Order of two Bloch levels at H in a hexagonal lattice with space group P6/mmm

A particle in the infinite continuum has H = −∇² + V, with

V = −C₁ − C₂
C₁ = [cos x + cos y + cos(x − y)] cos z
C₂ = cos 2x + cos 2y + cos(2x − 2y)

The coordinates are the phases bᵢ·r of the cell's reciprocal basis, so ∇² = ∂x² + ∂x∂y + ∂y² + 1.5∂z², with energies in units of ħ²b₁²/2m. Reciprocal vectors G = (h, j, l) have integer entries, and |G|² = h² + hj + j² + 1.5l².

At Bloch vectors ±k, with k = (1/3, 1/3, 1/2), sector A is even under (x, y, z) → (−x, −x + y, z), and odd under (−x + y, y, z) and (y, −x + y, −z). Sector B is even under (−x, −x + y, z) and (−x + y, y, z), and odd under (x, y, −z). Bound their lowest levels, E_A and E_B, and Δ = E_B − E_A.

Bounds are rounded outwards (lower ones down, upper ones up), and each term in a sum's upper bound is rounded up. Percentages, and bounds on Δ for this V, come from the printed numbers.

Term by term, V ≥ v = −(1×3 + 1×3) = −6.

Sector A has symmetrized waves of kinetic energy 17/24, 41/24, 65/24, …, of which eight are needed.

function | kinetic energy t | mean square
f₁ = [sin(2x/3 − y/3) − sin(x/3 − 2y/3) − sin(x/3 + y/3)] cos(z/2) | 17/24 | 3/4
f₂ = [sin(4x/3 − 2y/3) − sin(2x/3 − 4y/3) − sin(2x/3 + 2y/3)] cos(z/2) | 41/24 | 3/4
f₃ = [sin(5x/3 − 4y/3) + sin(5x/3 − y/3) − sin(4x/3 − 5y/3) − sin(4x/3 + y/3) − sin(x/3 − 5y/3) − sin(x/3 + 4y/3)] cos(z/2) | 65/24 | 3/2
f₄ = [sin(2x/3 − y/3) − sin(x/3 − 2y/3) − sin(x/3 + y/3)] cos(3z/2) | 89/24 | 3/4
f₅ = [sin(7x/3 − 5y/3) + sin(7x/3 − 2y/3) − sin(5x/3 − 7y/3) − sin(5x/3 + 2y/3) − sin(2x/3 − 7y/3) − sin(2x/3 + 5y/3)] cos(z/2) | 113/24 | 3/2
f₆ = [sin(4x/3 − 2y/3) − sin(2x/3 − 4y/3) − sin(2x/3 + 2y/3)] cos(3z/2) | 113/24 | 3/4
f₇ = [sin(5x/3 − 4y/3) + sin(5x/3 − y/3) − sin(4x/3 − 5y/3) − sin(4x/3 + y/3) − sin(x/3 − 5y/3) − sin(x/3 + 4y/3)] cos(3z/2) | 137/24 | 3/2
f₈ = [sin(8x/3 − 7y/3) + sin(8x/3 − y/3) − sin(7x/3 − 8y/3) − sin(7x/3 + y/3) − sin(x/3 − 8y/3) − sin(x/3 + 7y/3)] cos(z/2) | 161/24 | 3/2

C₁f₁ = (1/2) f₁ − (1/2) f₂ + (1/4) f₃ + (1/2) f₄ − (1/2) f₆ + (1/4) f₇
C₂f₁ = (1/2) f₃ − (1/2) f₅ + (1/2) f₈
Vf₁ = −0.5 f₁ + 0.5 f₂ − 0.75 f₃ − 0.5 f₄ + 0.5 f₅ + 0.5 f₆ − 0.25 f₇ − 0.5 f₈

So f₁ has energy θ = 17/24 − 0.5 = 5/24, and squared couplings (after normalization) w₂ = 0.5² = 0.25, w₃ = 0.75²×2 = 1.125, w₄ = 0.5² = 0.25, w₅ = 0.5²×2 = 0.5, w₆ = 0.5² = 0.25, w₇ = 0.25²×2 = 0.125 and w₈ = 0.5²×2 = 0.5. W = V − v is nonnegative with mean 5.5 in f₁, so Cauchy–Schwarz gives W ≥ |Wf₁⟩⟨Wf₁|/⟨f₁, Wf₁⟩ (Aronszajn). This rank-one term lifts the lowest level of −∇² + v from −127/24 to at least E, for any E between that and the next level, −103/24, at which Σ w/(t + v − E) ≤ 5.5²/(E + 127/24) − 5.5. At E = −4.31 the left side is 0.25/(11/600) + 1.125/(611/600) + 0.25/(1211/600) + 0.75/(1811/600) + 0.125/(2411/600) + 0.5/(3011/600) ≤ 13.637 + 1.105 + 0.124 + 0.249 + 0.032 + 0.100 = 15.247 and the right is at least 25.314, so E_A ≥ −4.31. V averages −0.75 in f₃, so f₁ + u f₃ has energy (5/24 − 3 u + (47/12) u²)/(1 + 2 u²), and u = 0.33 gives E_A ≤ −0.29.

Sector B starts at t = 17/24, 41/24, 65/24, …, of which eight are needed.

function | t | mean square
g₁ = [cos(2x/3 − y/3) + cos(x/3 − 2y/3) + cos(x/3 + y/3)] sin(z/2) | 17/24 | 3/4
g₂ = [cos(4x/3 − 2y/3) + cos(2x/3 − 4y/3) + cos(2x/3 + 2y/3)] sin(z/2) | 41/24 | 3/4
g₃ = [cos(5x/3 − 4y/3) + cos(5x/3 − y/3) + cos(4x/3 − 5y/3) + cos(4x/3 + y/3) + cos(x/3 − 5y/3) + cos(x/3 + 4y/3)] sin(z/2) | 65/24 | 3/2
g₄ = [cos(2x/3 − y/3) + cos(x/3 − 2y/3) + cos(x/3 + y/3)] sin(3z/2) | 89/24 | 3/4
g₅ = [cos(7x/3 − 5y/3) + cos(7x/3 − 2y/3) + cos(5x/3 − 7y/3) + cos(5x/3 + 2y/3) + cos(2x/3 − 7y/3) + cos(2x/3 + 5y/3)] sin(z/2) | 113/24 | 3/2
g₆ = [cos(4x/3 − 2y/3) + cos(2x/3 − 4y/3) + cos(2x/3 + 2y/3)] sin(3z/2) | 113/24 | 3/4
g₇ = [cos(5x/3 − 4y/3) + cos(5x/3 − y/3) + cos(4x/3 − 5y/3) + cos(4x/3 + y/3) + cos(x/3 − 5y/3) + cos(x/3 + 4y/3)] sin(3z/2) | 137/24 | 3/2
g₈ = [cos(8x/3 − 7y/3) + cos(8x/3 − y/3) + cos(7x/3 − 8y/3) + cos(7x/3 + y/3) + cos(x/3 − 8y/3) + cos(x/3 + 7y/3)] sin(z/2) | 161/24 | 3/2

C₁g₁ = −(1/2) g₁ − (1/2) g₂ − (1/4) g₃ + (1/2) g₄ + (1/2) g₆ + (1/4) g₇
C₂g₁ = (1/2) g₃ + (1/2) g₅ + (1/2) g₈
Vg₁ = 0.5 g₁ + 0.5 g₂ − 0.25 g₃ − 0.5 g₄ − 0.5 g₅ − 0.5 g₆ − 0.25 g₇ − 0.5 g₈

Here θ = 17/24 + 0.5 = 29/24, and w₂ = 0.5² = 0.25, w₃ = 0.25²×2 = 0.125, w₄ = 0.5² = 0.25, w₅ = 0.5²×2 = 0.5, w₆ = 0.5² = 0.25, w₇ = 0.25²×2 = 0.125 and w₈ = 0.5²×2 = 0.5. Now W has mean 6.5, and E = −4.3 lies between −127/24 and −103/24. The sum is 0.25/(1/120) + 0.125/(121/120) + 0.25/(241/120) + 0.75/(361/120) + 0.125/(481/120) + 0.5/(601/120) ≤ 30.000 + 0.124 + 0.125 + 0.250 + 0.032 + 0.100 = 30.631, against 6.5²/(119/120) − 6.5 ≥ 36.105, so E_B ≥ −4.3. V averages −1 in g₂, so g₁ + u g₂ has energy (29/24 + u + (17/24) u²)/(1 + u²), and u = −1.6 gives E_B ≤ 0.40.

So far −4.01 ≤ Δ ≤ 4.71, which leaves the order open. Now let P project on a sector's n functions of least kinetic energy, listed above or not. Ritz's upper bound ignores the rest. Schur's lower bound keeps the couplings to them, but lowers V to −6 among them. Aronszajn's lowers W = V + 6 ≥ 0 to WP(PWP)⁻¹PW, and also bounds the second level, which Temple's inequality needs.

sector | n | Ritz (upper) | Schur | Aronszajn | Temple | (upper − best lower)/splitting | time
A | 1 | 0.21 | −4.38 | −4.31 | no bound | 370% | 6 ms
A | 3 | −0.57 | −2.89 | −2.54 | no bound | 161% | 5 ms
A | 8 | −1.10 | −1.64 | −1.53 | −2.24 | 35% | 6 ms
A | 19 | −1.307 | −1.342 | −1.338 | −1.460 | 2.5% | 7 ms
A | 43 | −1.32944 | −1.32994 | −1.32991 | −1.33428 | 0.038% | 10 ms
A | 99 | −1.32984175 | −1.32984258 | −1.32984256 | −1.32985739 | 6.6×10⁻⁵% | 25 ms
B | 1 | 1.21 | −4.35 | −4.30 | no bound | 451% | 5 ms
B | 3 | 0.29 | −2.48 | −2.36 | no bound | 217% | 5 ms
B | 8 | 0.00 | −0.36 | −0.32 | −3.26 | 26% | 6 ms
B | 19 | −0.100 | −0.114 | −0.113 | −0.229 | 1.1% | 7 ms
B | 43 | −0.10838 | −0.10858 | −0.10858 | −0.11282 | 0.016% | 10 ms
B | 99 | −0.10853631 | −0.10853675 | −0.10853675 | −0.10855462 | 3.6×10⁻⁵% | 25 ms

Hence 1.22130500 ≤ Δ ≤ 1.22130625, and A is lower. Among all the levels at this k (uncertified), E_A is band 1 and E_B is band 4.

First-order perturbation theory gives Δ = 1. Second order gives 5/24 − 0.25/1 − 1.125/2 − 0.25/3 − 0.75/4 − 0.125/5 − 0.5/6 ≈ −0.983 for A, which is provably too high, by about 28% of |Δ|. For B it gives 29/24 − 0.25/1 − 0.125/2 − 0.25/3 − 0.75/4 − 0.125/5 − 0.5/6 ≈ 0.517, which is provably too high, by about 51% of |Δ|.

With λV in place of V, the two unrounded second-order sums predict Δ ≈ λ + 0.5 λ².

λ | predicted | certified Δ
−1 | −0.500 | [−0.760, −0.759]
0.25 | 0.281 | [0.283, 0.284]
0.5 | 0.625 | [0.603, 0.604]
1 | 1.50 | [1.22, 1.23]
2 | 4.00 | [2.72, 2.73]
4 | 12.0 | [5.36, 5.37]